BC₅³⁴⁺ as a pentagonal pyramid: a lower bound from the local energy of a combination of Slater functions

An electron moves around these fixed nuclei, with positions (x, y, z) in bohr:
  1: charge 5 at (0, 0, 0.118)
  2: charge 6 at (0.204, 0, −0.014)
  3: charge 6 at (0.063, 0.194, −0.014)
  4: charge 6 at (−0.165, 0.12, −0.014)
  5: charge 6 at (−0.165, −0.12, −0.014)
  6: charge 6 at (0.063, −0.194, −0.014)
E is the ground-state energy. In atomic units, without the constant repulsion between the nuclei, H = −∇²/2 + V, where V is the sum over the nuclei of −(charge)/(distance from the nucleus). Write Δ for ∇².
A variational calculation with many Gaussians gives E ≈ −140.7 (computed). The task is to prove a lower bound without a basis set.

Terms that are alike share a coefficient, and are written as sums:
  Σ is over all the nuclei
  Σ_A is over nucleus 1
  Σ_B is over nuclei 2, 3, 4, 5 and 6
  Σ_K is over the pairs (1, 2), (1, 3), (1, 4), (1, 5) and (1, 6), 0.24 apart
  Σ_L is over the pairs (2, 3), (2, 6), (3, 4), (4, 5) and (5, 6), 0.24 apart
  Σ_T is over the triples (1, 2, 3), (1, 2, 6), (1, 3, 4), (1, 4, 5) and (1, 5, 6)
Inside a sum, a, b and d are the electron's distances from the first, second and third nucleus. So |∇a| = 1 and Δa = 2/a, and c = ∇a·∇b is the cosine of the angle between the directions to the two nuclei. Also r² = x² + y² + z².

For a positive function P, which may have cusps but no kink across a surface, the local energy of φ = P is
  W = Hφ/φ = V − ΔP/(2P).
For any state ψ, integration by parts gives ⟨ψ|H − W|ψ⟩ = ∫|∇ψ − ψ∇φ/φ|²/2 ≥ 0, so E ≥ inf W (Barta's inequality). If P is a linear combination of fixed functions, W ≥ a given bound is one linear constraint on the coefficients for each point, so the best bound comes from linear programs, and needs no integrals. Only a few constraints are active. Adding a multiple of f to P changes W at the rate ((V − W)f − Δf/2)/P. The sum of these rates, weighted by the active constraints' Lagrange multipliers, is the rate at which the best bound starts to change, so it gives the coefficient's sign. The exception is an f that outgrows P far away, as a negative coefficient would then make P negative. Limits are for ε → 0⁺. Where W diverges, the constraint is that its leading coefficient is not negative, and the rates are those of that coefficient. The rates use the printed coefficients. Multipliers and optimized values are only computed. The multipliers add up to 1, apart from those where W diverges, and negligible ones are left out. “Proved” means that P > 0 and W ≥ the bound were verified for all configurations by interval arithmetic on boxes, with 1/r as a coordinate far away, and with each pole bounded through its coefficient. Proved bounds are rounded down, and the gaps and their percentages come from the bounds and E as printed.

Far away, W tends to −k²/2 if P falls off as exp(−kr), so the bound can only approach E if k ≤ √(−2E) ≈ 16.8. Start with equal orbitals on all the nuclei, P = Σ(exp(−15a)). At a nucleus, W has a pole with coefficient 15/P minus the charge. For one nucleus of each kind:
  nucleus 1: P ≈ 1.131, coefficient 8.263
  nucleus 2: P ≈ 1.087, coefficient 7.799
No pole is negative, and E ≥ −211 is proved, which leaves a gap of 70 to the computed E. W is lowest at (0, 0, −0.04), 0.16 from nucleus 1, which is constraint (1).

Each new term comes from a scan of simple ones, with exponents and constants sized from the variational calculation. Every candidate in turn is added, with all the coefficients roughly optimized, and is set aside if that fails or makes them very large. One of the rest is picked by how close its bound comes to the computed E, with a penalty for a long formula. The other candidates shown are sampled afterwards, favouring those that gain, but leaving out any that beat it or nearly tie. Pairs of the candidates shown are tried too, though some may be skipped. A pair is kept only if it looks clearly better than those tried that include the term picked and have no tiny coefficient. The search also tries dropping a term that it added earlier. These tries are reported only when they are adopted.

Round 1. About 70 candidates are tried for a term βf, including these:
  f = Σ_A(exp(−15a)), Δf = Σ_A((225 − 30/a) exp(−15a)).
  f = exp(−15√(0.1 + r²)), Δf = (225r²/(0.1 + r²) + 15r²/((0.1 + r²)√(0.1 + r²)) − 45/√(0.1 + r²)) exp(−15√(0.1 + r²)).
  f = Σ_K((a + b) exp(−7.5a − 7.5b)), Δf = Σ_K((2/a − 15(a + b)/a + 2/b − 15(a + b)/b − 30(1 + c) + 112.5(1 + c)(a + b)) exp(−7.5a − 7.5b)). It outgrows P far away, so β ≥ 0.
  f = Σ_K(exp(−15a)/(0.5 + b)), Δf = Σ_K((−30/(a(0.5 + b)) + 225/(0.5 + b) − 2/(b(0.5 + b)²) + 30c/(0.5 + b)² + 2/(0.5 + b)³) exp(−15a)).
  f = exp(−15√(0.03 + r²)), Δf = (225r²/(0.03 + r²) + 15r²/((0.03 + r²)√(0.03 + r²)) − 45/√(0.03 + r²)) exp(−15√(0.03 + r²)).
With all the coefficients optimized again:
  f | rate at (1) | best β | bound
  Σ_A(exp(−15a)) | 4.5 | 5.0 | −205
  exp(−15√(0.1 + r²)) | 2.6 | 130 | −160
  Σ_K((a + b) exp(−7.5a − 7.5b)) | 26 | 11 | −165
  Σ_K(exp(−15a)/(0.5 + b)) | 37 | 0.88 | −205
  exp(−15√(0.03 + r²)) | 33 | 34 | −166
Keep exp(−15√(0.1 + r²)), so that P = Σ(exp(−15a)) + β exp(−15√(0.1 + r²)).
With β = 130, E ≥ −159.9 is proved, which leaves a gap of 19.
At the optimum, the active constraint is:
  (1) (0.04, 0.13, 0.02), 0.076 from nucleus 3: multiplier 1

Round 2. About 70 candidates are tried for a term γf, including these:
  f = Σ_B(exp(−15a)), Δf = Σ_B((225 − 30/a) exp(−15a)).
  f = Σ_K((b² − a²) exp(−20b)), Δf = Σ_K((40a²/b − 120b − 400a² + 80ac + 400b²) exp(−20b)).
  f = Σ_K(exp(−7.5a − 7.5b)), Δf = Σ_K((−15/a − 15/b + 112.5(1 + c)) exp(−7.5a − 7.5b)).
  f = Σ_L(b exp(−15a) + a exp(−15b)), Δf = Σ_L((2/b − 30b/a + 225b − 30c) exp(−15a) + (2/a − 30a/b + 225a − 30c) exp(−15b)). It outgrows P far away, so γ ≥ 0.
  f = Σ_T(exp(−5a − 5b − 5d)).
With all the coefficients optimized again:
  f | rate at (1) | best γ | bound
  Σ_B(exp(−15a)) | 3.7 | 0.41 | −158.7
  Σ_K((b² − a²) exp(−20b)) | 1.7 | 4.7 | −152.9
  Σ_K(exp(−7.5a − 7.5b)) | 7.4 | 1.6 | −157.2
  Σ_L(b exp(−15a) + a exp(−15b)) | −3.3 | no gain (meaning under about 1% of what is left to gain)
  Σ_T(exp(−5a − 5b − 5d)) | 7.5 | 3.7 | −149.6
Keep Σ_T(exp(−5a − 5b − 5d)), so that P = Σ(exp(−15a)) + β exp(−15√(0.1 + r²)) + γ Σ_T(exp(−5a − 5b − 5d)).
With γ = 4 and β = 100, E ≥ −149.7 is proved, which leaves a gap of 9.0.
At the optimum, the active constraint is:
  (1) (0.04, 0.14, −0.07), 0.081 from nucleus 3: multiplier 1

Round 3. So far k = 15. Try other values in P = Σ(exp(−ka)) + β exp(−k√(0.1 + r²)) + γ Σ_T(exp(−ka/3 − kb/3 − kd/3)), with k/3 rounded up to two digits, optimizing the coefficients for each:
  k = 12: −153.2
  k = 13: −150.5
  k = 14: −149.9
  k = 15: −149.6
  k = 16: −150.8
So k stays at 15.

Round 4. About 70 candidates are tried for a term δf, including these:
  f = exp(−20√(0.03 + r²)), Δf = (400r²/(0.03 + r²) + 20r²/((0.03 + r²)√(0.03 + r²)) − 60/√(0.03 + r²)) exp(−20√(0.03 + r²)).
  f = Σ_A(a exp(−15a)), Δf = Σ_A((2/a − 60 + 225a) exp(−15a)). It outgrows P far away, so δ ≥ 0.
  f = Σ_T(abd exp(−5a − 5b − 5d)). It outgrows P far away, so δ ≥ 0.
  f = Σ_L((a − b) exp(−15a) + (b − a) exp(−15b)), Δf = Σ_L((2/a − 2/b − 60 + 30b/a + 225a − 225b + 30c) exp(−15a) + (−2/a + 2/b − 60 + 30a/b − 225a + 225b + 30c) exp(−15b)).
  f = z exp(−20√(0.03 + r²)), Δf = (400r²z/(0.03 + r²) + 20r²z/((0.03 + r²)√(0.03 + r²)) − 100z/√(0.03 + r²)) exp(−20√(0.03 + r²)).
  f = Σ_K(exp(−15a)/(0.2 + b)), Δf = Σ_K((−30/(a(0.2 + b)) + 225/(0.2 + b) − 2/(b(0.2 + b)²) + 30c/(0.2 + b)² + 2/(0.2 + b)³) exp(−15a)).
  f = Σ_K(exp(−15a − 7.5b)), Δf = Σ_K((−30/a − 15/b + 281.25 + 225c) exp(−15a − 7.5b)).
With all the coefficients optimized again:
  f | rate at (1) | best δ | bound
  exp(−20√(0.03 + r²)) | −0.12 | −5.4 | −149.1
  Σ_A(a exp(−15a)) | −0.16 | no gain
  Σ_T(abd exp(−5a − 5b − 5d)) | −0.023 | no gain
  Σ_L((a − b) exp(−15a) + (b − a) exp(−15b)) | 2.5 | 0.97 | −145.6
  z exp(−20√(0.03 + r²)) | −0.023 | −130 | −147.9
  Σ_K(exp(−15a)/(0.2 + b)) | −18 | −0.048 | −148.6
  Σ_K(exp(−15a − 7.5b)) | −1.6 | −0.65 | −148.5
Keep Σ_L((a − b) exp(−15a) + (b − a) exp(−15b)), so that P = Σ(exp(−15a)) + β exp(−15√(0.1 + r²)) + γ Σ_T(exp(−5a − 5b − 5d)) + δ Σ_L((a − b) exp(−15a) + (b − a) exp(−15b)).
With δ = 0.97, γ = 2 and β = 67, E ≥ −145.8 is proved, which leaves a gap of 5.1.
At the optimum, the active constraints are:
  (1) (0.04, 0.11, −0.04), 0.091 from nucleus 3: multiplier 0.9
  (2) (0.25, 0, −0.01), 0.046 from nucleus 2: multiplier 0.1

Round 5. About 70 candidates are tried for a term ηf, including these:
  f = Σ_L(b² exp(−15a) + a² exp(−15b)), Δf = Σ_L((6 − 30b²/a + 225b² − 60bc) exp(−15a) + (6 − 30a²/b + 225a² − 60ac) exp(−15b)). It outgrows P far away, so η ≥ 0.
  f = Σ_A(exp(−15a)/(0.5 + a)), Δf = Σ_A((−30/(a(0.5 + a)) + 225/(0.5 + a) − 2/(a(0.5 + a)²) + 30/(0.5 + a)² + 2/(0.5 + a)³) exp(−15a)).
  f = Σ_K(exp(−15a)/(0.5 + b)).
  f = Σ_K(exp(−12a − 3b)), Δf = Σ_K((−24/a − 6/b + 153 + 72c) exp(−12a − 3b)).
With all the coefficients optimized again:
  f | rates at (1), (2) | weighted sum | best η | bound
  Σ_L(b² exp(−15a) + a² exp(−15b)) | −2.4, 16 | −0.56 | no gain
  Σ_A(exp(−15a)/(0.5 + a)) | −5.7, −3.9 | −5.5 | −0.29 | −144.0
  Σ_K(exp(−15a)/(0.5 + b)) | −22, −18 | −22 | −0.076 | −144.3
  Σ_K(exp(−12a − 3b)) | −9.4, −11 | −9.6 | −0.17 | −144.5
Keep Σ_A(exp(−15a)/(0.5 + a)), so that P = Σ(exp(−15a)) + β exp(−15√(0.1 + r²)) + γ Σ_T(exp(−5a − 5b − 5d)) + δ Σ_L((a − b) exp(−15a) + (b − a) exp(−15b)) + η Σ_A(exp(−15a)/(0.5 + a)).
With η = −0.29, δ = 1, γ = 1.7 and β = 64, E ≥ −144.2 is proved, which leaves a gap of 3.5.

In all, P = Σ(exp(−15a)) + 64 exp(−15√(0.1 + r²)) + 1.7 Σ_T(exp(−5a − 5b − 5d)) + Σ_L((a − b) exp(−15a) + (b − a) exp(−15b)) − 0.29 Σ_A(exp(−15a)/(0.5 + a))
gives E ≥ −144.2. The gap is 2.5% of the binding energy, −E.